H⁻ in a trap, lowest ³Pᵉ state: bounding the radial correlation from both sides by a moment bootstrap

Electrons 1 and 2 move around a fixed nucleus of charge 1. Their distances from it are a and b, and from each other u, and ∇ acts on the coordinates of both. A harmonic trap of frequency 0.025 pulls both towards the nucleus. E is the lowest level with orbital angular momentum 1 and even parity. In atomic units
  H = −∇²/2 + V, with V = −1/a − 1/b + 1/u + a²/3200 + b²/3200.
Take it as known from a trial state that E ≤ −0.0877. The trial state's other means are not bounds, however. The task is to bound the radial correlation in the exact state, without a basis set.

Use Hylleraas's coordinates s = a + b, t = a − b and u. Let p = ab, and let c = (a² + b² − u²)/(2ab) be the cosine of the angle at the nucleus. So V = 1/u − s/p + s²/6400 + t²/6400, and the configurations are |t| ≤ u ≤ s. The Cartesian coordinates x₁, y₁, x₂, y₂ are measured from the nucleus. The lowest state with angular momentum 0 about the z axis is unique and has no nodes beyond those that its symmetry forces, so it is χ times a function of s, t and u that is even in t, where χ = x₁y₂ − y₁x₂. As ∇²χ = 0, ∇²(χf) = χΔf, where Δf = ∇²f + 2∇χ·∇f/χ. Then
  |∇s|² = 2, |∇t|² = 2, |∇u|² = 2, ∇s·∇t = 0, ∇s·∇u = s(1 − c)/u, ∇t·∇u = t(1 + c)/u, Δs = 4s/p, Δt = −4t/p, Δu = 8/u.
The quantity to bound is the mean of O = t². In the trial state, which comes from a large variational calculation, this mean is about 18.0 (computed).

Let ψ be the lowest state, ⟨X⟩ the mean of X with weight |ψ|², and g = ∇ ln(ψ/χ). For any function f, ⟨f(H − E)⟩ = 0, which after integrating by parts reads
  ⟨f|g|²/2 + f(V − E) − Δf/4⟩ = 0.
For any vector field Y, integrating by parts gives
  ⟨Y·g + div Y/2⟩ = 0,
where div includes the weight |χ|², so that div(h∇v) = ∇h·∇v + hΔv. Here Y and ∇f must stay bounded near the charges, have no jumps, and grow at most like a power, so that no boundary term is left. The bootstrap keeps a few of these identities, forgets that they come from a wave function, and allows any probability distribution of the configuration and of g that satisfies them. The bound is the most extreme mean of any allowed distribution. An identity that this distribution already satisfies can't improve it alone. One that it violates may not either, if other distributions tie with it. To prove a bound, add the identities with multipliers, so that f and Y become sums, and κ multiplies the virial theorem, ⟨|g|²/2 − V′/2⟩ = 0, where V′ is the derivative of V with respect to a dilation, which multiplies each term by its degree in length. Completing the square in g gives
  ⟨f(V − E) − κV′/2 − Δf/4 + div Y/2 − |Y|²/(2(f + κ))⟩ ≤ 0, provided that f ≥ 0 and f + κ ≥ 0.
As f ≥ 0, this stays true with E raised to −0.0877. Call the function in these brackets U. Then if O + U ≥ C everywhere, ⟨O⟩ ≥ C, and if O − U ≤ C everywhere, ⟨O⟩ ≤ C. “Proved” means that this was verified rigorously for all configurations by Bernstein subdivision. Proved bounds are rounded outwards. Limits are for ε → 0⁺, and a vanishing probability can still add to a mean that is large there. The distributions are rounded, so they meet even the kept identities only to within about 3% of their terms.

Each round scans a list of 25 simple identities for single additions, taking each f with its matching Y. It also looks for groups, by adding all the identities up to some degree and, if they gain, dropping the least useful in turn. It sets aside additions that gain too little, are numerically doubtful, or would bring more than 8 new identities or 18 in all. Of the rest it keeps the one with the largest estimate of ln(old gap/new gap)/(n + 1), even if another has a better bound. Here n is the number of identities added, and the gap is to the trial state's mean of O. Any other additions shown are picked afterwards, and only if their bounds are worse and don't nearly tie. The tests on the distributions also come afterwards, and play no part in the choice.

First the lower bound. Start with (1) and (2):
  (1) f = 1: ⟨|g|²⟩/2 + ⟨1/u⟩ − ⟨s/p⟩ + ⟨s²⟩/6400 + ⟨t²⟩/6400 − E = 0.
  (2) Y = ∇s: ⟨∇s·g⟩ + 2⟨s/p⟩ = 0.
These alone give nothing beyond the range of O itself (computed).

Round 1. Some of the candidate identities:
  (3) Y = t∇t: ⟨t∇t·g⟩ + 1 − 2⟨t²/p⟩ = 0.
  (4) Y = s∇u: ⟨s∇u·g⟩ + ⟨s(9 − c)/u⟩/2 = 0.
  (5) f = t²: ⟨t²|g|²⟩/2 − 1 + ⟨t²/u⟩ + 2⟨t²/p⟩ − ⟨st²/p⟩ + ⟨s²t²⟩/6400 + ⟨t⁴⟩/6400 − E⟨t²⟩ = 0.
  (6) Y = t²∇u: ⟨t²∇u·g⟩ + ⟨t²(5 + c)/u⟩ = 0.
  (7) Y = st∇t: ⟨st∇t·g⟩ + ⟨s⟩ − 2⟨st²/p⟩ = 0.
  (8) f = s²: ⟨s²|g|²⟩/2 − 1 + ⟨s²/u⟩ − 2⟨s²/p⟩ − ⟨s³/p⟩ + ⟨s⁴⟩/6400 + ⟨s²t²⟩/6400 − E⟨s²⟩ = 0.
  (9) The virial theorem, from ⟨[H, G]⟩ = 0 for the generator G of dilations: ⟨|g|²⟩/2 + ⟨1/u⟩/2 − ⟨s/p⟩/2 − ⟨s²⟩/6400 − ⟨t²⟩/6400 = 0.
  (10) Y = s²∇s: ⟨s²∇s·g⟩ + 2⟨s⟩ + 2⟨s³/p⟩ = 0.
  (11) Y = ∇u: ⟨∇u·g⟩ + 4⟨1/u⟩ = 0.
  (12) Y = s∇s: ⟨s∇s·g⟩ + 1 + 2⟨s²/p⟩ = 0.
Adding identities to those kept so far would give (computed):
  (3): no gain (meaning under about 1% of what is left to gain)
  (4), (5), (6), (7), (8), (9) and (10): ⟨O⟩ ≥ 9.9
  (9): no gain
  (11): no gain
  (12): no gain
Keep (4), (5), (6), (7), (8), (9) and (10). Leaving one of them out would give, for example (computed):
  (4), (5), (6), (7), (8) and (9) alone: no gain
  (4), (5), (6), (7), (8) and (10) alone: ⟨O⟩ ≥ 4.2
With f = 10 + 5.3s² − 2.6t², Y = (100 + 2.7s²)∇s + 0.46st∇t + (0.6t² − 7.7s)∇u and κ = 300, ⟨O⟩ ≥ 9.4 is proved.
The allowed distribution with the smallest ⟨O⟩ is about this one (computed), which no wave function has:
  probability 0.7 at s = 13.9, t = 0, u = 10.5 (98° apart as seen from the nucleus), with g = −0.466∇s + 0.08∇u
  probability 0.16 at s = 8.1, t = 5.1, u = 5.1 (in line on the same side of the nucleus), with g = −0.47∇s − 0.032∇t + 0.079∇u
  probability 0.11 at s = 7, t = 0, u = 6 (118° apart as seen from the nucleus), with g = −0.408∇s + 0.095∇u
  probability 0.017 at s = 21.7, t = 16.9, u = 21.7 (in line on opposite sides of the nucleus), with g = −0.665∇s − 0.082∇t − 0.0021∇u
  probability 0.013 at s = 14.2, t = 7.4, u = 9.4 (57° apart as seen from the nucleus), with g = −0.521∇s − 0.039∇t + 0.062∇u

Round 2. Some of the candidate identities, tested on this distribution with E = −0.0877:
  (12) as above.
    Here the left side is −10.3 + 1.0 + 9.1 ≈ −0.2.
  (13) f = su: ⟨su|g|²⟩/2 + ⟨s(c − 5)/u⟩/2 + ⟨s⟩ − ⟨su/p⟩ − ⟨s²u/p⟩ + ⟨s³u⟩/6400 + ⟨st²u⟩/6400 − E⟨su⟩ = 0.
    Here the left side is 23.1 − 3.3 + 12.3 − 3.4 − 41.9 + 3.8 + 0.4 + 10.8 ≈ 1.8.
  (14) Y = su∇s: ⟨su∇s·g⟩ + ⟨s²(1 − c)/u⟩/2 + ⟨u⟩ + 2⟨s²u/p⟩ = 0.
    Here the left side is −105 + 8 + 9 + 84 ≈ −4.
  (15) Y = su∇u: ⟨su∇u·g⟩ + ⟨s(11 − c)⟩/2 = 0.
    Here the left side is −68.5 + 68.3 ≈ −0.2.
  (16) Y = u²∇s: ⟨u²∇s·g⟩ + ⟨s(1 − c)⟩ + 2⟨su²/p⟩ = 0.
    Here the left side is −80.9 + 13.1 + 64.1 ≈ −3.7.
Adding identities to those kept so far would give (computed):
  (12): ⟨O⟩ ≥ 10.1
  (13) and (14): ⟨O⟩ ≥ 11.0
  (15): no gain
  (13) and (16): ⟨O⟩ ≥ 11.4
Keep (13) and (16). Leaving one of them out would give, for example (computed):
  (13) alone: ⟨O⟩ ≥ 10.2
  (16) alone: ⟨O⟩ ≥ 10.0
With f = 0.4 + 3.15s² + 3.6su − 2.4t², Y = (94 + 2.3s² + 1.1u²)∇s + 0.47st∇t + (0.7t² − 7.14s)∇u and κ = 300, ⟨O⟩ ≥ 11.3 is proved.
One more round was tried, but did not end in a better proved bound.

Now the upper bound. Start with (1) and (2).
With f = 3900 and Y = 2000∇s, ⟨O⟩ ≤ 300 is proved.
The allowed distribution with the largest ⟨O⟩ is about this one (computed), which no wave function has:
  probability 1 at s = 21.2, t = 16.9, u = 21.2 (in line on opposite sides of the nucleus), with g = −0.513∇s

Round 1. Some of the candidate identities, tested on this distribution with E = −0.0877:
  (9) as above.
    Here the left side is 0.263 + 0.024 − 0.259 − 0.070 − 0.045 ≈ −0.087.
  (4) as above.
    Here the left side is −21.8 + 5.0 ≈ −16.8.
  (17) f = u: ⟨u|g|²⟩/2 − 2⟨1/u⟩ + 1 − ⟨su/p⟩ + ⟨s²u⟩/6400 + ⟨t²u⟩/6400 − E⟨u⟩ = 0.
    Here the left side is 5.6 − 0.09 + 1.0 − 11.0 + 1.5 + 0.9 + 1.9 ≈ −0.2.
  (3) as above.
    Here the left side is 0 + 1.0 − 13.9 ≈ −12.9.
  (18) f = s: ⟨s|g|²⟩/2 + ⟨s/u⟩ − ⟨s/p⟩ − ⟨s²/p⟩ + ⟨s³⟩/6400 + ⟨st²⟩/6400 − E⟨s⟩ = 0.
    Here the left side is 5.6 + 1.0 − 0.5 − 11.0 + 1.5 + 0.9 + 1.9 ≈ −0.6.
  (12) as above.
    Here the left side is −21.8 + 1.0 + 21.9 ≈ 1.1.
Adding identities to those kept so far would give (computed):
  (9): ⟨O⟩ ≤ 248
  (4): no gain
  (3) and (17): ⟨O⟩ ≤ 104
  (12) and (18): ⟨O⟩ ≤ 282
Keep (3) and (17). Leaving one of them out would give, for example (computed):
  (3) alone: ⟨O⟩ ≤ 213
  (17) alone: no gain
With f = 1200 + 50u and Y = 740∇s − 30t∇t, ⟨O⟩ ≤ 106 is proved.
The allowed distribution with the largest ⟨O⟩ is about this one (computed), which no wave function has:
  probability 0.517 at s = 10.9, t = 2.6, u = 10.9 (in line on opposite sides of the nucleus), with g = −0.424∇s + 0.045∇t
  probability 0.22 at s = 20.9, t = 15.5, u = 20.9 (in line on opposite sides of the nucleus), with g = −0.33∇s + 0.207∇t
  probability 0.19 at s = 11.4, t = 3.8, u = 11.4 (in line on opposite sides of the nucleus), with g = −0.418∇s + 0.064∇t
  probability 0.073 at s = 31.2, t = 24.7, u = 24.7 (in line on the same side of the nucleus), with g = −0.304∇s + 0.304∇t

Round 2. Some of the candidate identities, tested on this distribution with E = −0.0877:
  (9) as above.
    Here the left side is 0.175 + 0.039 − 0.197 − 0.040 − 0.016 ≈ −0.039.
  (11) as above.
    Here the left side is −0.698 + 0.310 ≈ −0.388.
  (19) Y = u∇s: ⟨u∇s·g⟩ + ⟨s(1 − c)/u⟩/2 + 2⟨su/p⟩ = 0.
    Here the left side is −10.7 + 0.9 + 11.2 ≈ 1.4.
  (20) Y = u∇u: ⟨u∇u·g⟩ + 5 = 0.
    Here the left side is −8.53 + 5.00 ≈ −3.53.
Adding identities to those kept so far would give (computed):
  (9): ⟨O⟩ ≤ 95
  (11): ⟨O⟩ ≤ 91
  (19): ⟨O⟩ ≤ 70
  (20): ⟨O⟩ ≤ 102
Keep (19). With f = 320 + 130u and Y = (160 + 50u)∇s − 30t∇t, ⟨O⟩ ≤ 72 is proved.
The allowed distribution with the largest ⟨O⟩ is about this one (computed), which no wave function has:
  probability 0.81 at s = 13.8, t = 6.7, u = 13.8 (in line on opposite sides of the nucleus), with g = −0.402∇s + 0.095∇t
  probability 0.19 at s = 20.5, t = 13.2, u = 13.2 (in line on the same side of the nucleus), with g = −0.403∇s + 0.194∇t
  probability 0.0083ε at s = 10 + ε, t = 0, u = ε (electrons 1 and 2 together), with g = −0.5∇s
  probability 0.0074ε at s = ε, t = 0, u = ε (both at the nucleus, in line on opposite sides of the nucleus), with g = −0.5∇s

Round 3. Some of the candidate identities, tested on this distribution with E = −0.0877:
  (9) as above.
    Here the left side is 0.176 + 0.044 − 0.200 − 0.037 − 0.011 ≈ −0.028.
  (4) as above.
    Here the left side is −7.48 + 5.56 ≈ −1.92.
  (18) as above.
    Here the left side is 2.69 + 1.19 − 0.40 − 5.54 + 0.59 + 0.18 + 1.32 ≈ 0.03.
  (12) as above.
    Here the left side is −12.1 + 1.0 + 11.1 ≈ 0.0.
  (11) as above.
    Here the left side is −0.578 + 0.355 ≈ −0.223.
Adding identities to those kept so far would give (computed):
  (9): ⟨O⟩ ≤ 65
  (4): no gain
  (12) and (18): no gain
  (11): ⟨O⟩ ≤ 68
  (4) and (11): ⟨O⟩ ≤ 57
Keep (4) and (11). With f = 1040 + 93u and Y = (520 + 30u)∇s − 36t∇t + (10s − 190)∇u, ⟨O⟩ ≤ 59 is proved.
The allowed distribution with the largest ⟨O⟩ is about this one (computed), which no wave function has:
  probability 0.64 at s = 15.2, t = 7.3, u = 15.2 (in line on opposite sides of the nucleus), with g = −0.398∇s + 0.11∇t + 0.015∇u
  probability 0.36 at s = 13.6, t = 8, u = 8 (in line on the same side of the nucleus), with g = −0.426∇s + 0.161∇t + 0.03∇u
  probability 0.0028ε at s = 1.4ε, t = ε, u = ε (both at the nucleus, in line on the same side of the nucleus), with g = −0.5∇s + 0.183∇u

Round 4. Some of the candidate identities, tested on this distribution with E = −0.0877:
  (7) as above.
    Here the left side is 30.6 + 14.6 − 44.1 ≈ 1.1.
  (12) as above.
    Here the left side is −11.6 + 1.0 + 11.1 ≈ 0.5.
  (5) as above.
    Here the left side is 10.4 − 1.0 + 5.1 + 3.1 − 22.0 + 1.9 + 0.5 + 5.0 ≈ 3.0.
  (21) Y = t²∇s: ⟨t²∇s·g⟩ + 2⟨st²/p⟩ = 0.
    Here the left side is −45.8 + 44.1 ≈ −1.7.
  (9) as above.
    Here the left side is 0.180 + 0.045 − 0.199 − 0.034 − 0.009 ≈ −0.017.
  (14) as above.
    Here the left side is −147 + 10 + 13 + 136 ≈ 12.
Adding identities to those kept so far would give (computed):
  (7): no gain
  (12): ⟨O⟩ ≤ 54
  (5) and (21): ⟨O⟩ ≤ 39
  (9): ⟨O⟩ ≤ 55
  (14): ⟨O⟩ ≤ 47
Keep (5) and (21). Leaving one of them out would give, for example (computed):
  (5) alone: no gain
  (21) alone: no gain
With f = 830 + 70u + 16t² and Y = (440 + 20u + 8t²)∇s − 20t∇t + (5s − 170)∇u, ⟨O⟩ ≤ 40 is proved.

Together, 11.3 ≤ ⟨O⟩ ≤ 40.